A Delsarte–Yudin test of an eigenspace embedding of the McLaughlin graph as a ground state of −ln r on S²¹

N = 275 classical particles lie on the unit sphere in ℝ²², and r is the chord between two. The energy E sums −ln r over all 37675 pairs, and E₀ is its minimum. The candidate is the vertices of the McLaughlin graph, which is distance-regular with intersection array {112, 81; 1, 56}, projected on the eigenspace −28 of its adjacency matrix and normalized.

Bounds are rounded outwards (lower ones down, upper ones up).

A vertex has 112, 162 others at graph distances 1, 2. The eigenvalue equation for the inner products t_i at distance i reads 112t₁ = −28, 1 + 30t₁ + 81t₂ = −28t₁, so they are −1/4, 1/6. Their squares sum to 25/2 over all vertices, which confirms the dimension 275/(25/2) = 22.

With t = x·y = 1 − r²/2, a pair has f(t) = −½ ln(2 − 2t). The zonal polynomials of S²¹ are P₁ = t, P₂ = (22t² − 1)/21, P₃ = (8t³ − t)/7, P₄ = (208t⁴ − 48t² + 1)/161, P₅ = (728t⁵ − 260t³ + 15t)/483, … Decimals are calculated from unrounded values, and then rounded.
t | partners n | f | P₂ | P₃ | P₄ | P₅
−1/4 | 112 | −0.458145366 | 1/56 | 1/56 | −19/2576 | −17/20608
1/6 | 162 | −0.255412812 | −1/54 | −1/54 | −2/1863 | 193/67068
So E/N = ½ Σ n f = −46.3445783. The candidate's structure factors S_k = 1 + Σ n P_k are S₁ = 0, S₂ = 0, S₃ = 0, S₄ = 0, S₅ = 2275/1656, so it's a 4-design. Any configuration's S_k are sums of squares, and for h = Σ c_k P_k,
2E/N = 275c₀ − h(1) + Σ n (f − h) + Σ_(k≥1) c_k S_k.
A bound needs h ≤ f and c₁, c₂, … ≥ 0.

Equality needs h to touch f at each of the candidate's values of t, tangentially. That takes degree 3, which the design's strength covers. The divided differences of f at −1/4, −1/4, 1/6, 1/6 are
order 0: −0.458145366, −0.458145366, −0.255412812, −0.255412812
order 1: 0.4, 0.48655813, 0.6
order 2: 0.207739511, 0.272260489
order 3: 0.154850346
Newton's products expand as
t + 1/4 = 1/4 + P₁
(t + 1/4)² = 19/176 + (1/2) P₁ + (21/22) P₂
(t + 1/4)²(t − 1/6) = 5/1056 + (5/48) P₁ + (7/22) P₂ + (7/8) P₃
So h = −0.334985748 + 0.52 P₁ + 0.247567371 P₂ + 0.135494052 P₃. The slack f − h = (t + 1/4)²(t − 1/6)² f⁽⁴⁾(ξ)/24 is nonnegative, like every derivative of f.

Hence E₀/N ≥ (275c₀ − h(1))/2 ≈ (275 × (−0.334985748) − 0.568075675)/2. Both slack sums vanish exactly on the candidate, so it is a ground state, and −46.344579 ≤ E₀/N ≤ −46.344578. Newton's products have no negative coefficient on P₁, P₂, …, so the proof works for every f with nonnegative derivatives: the candidate is universally optimal in Cohn and Kumar's sense.

Lower degrees give −47.8 (degree 1, contacts at −0.004) and −46.83 (degree 2, contacts at −1, 0.038).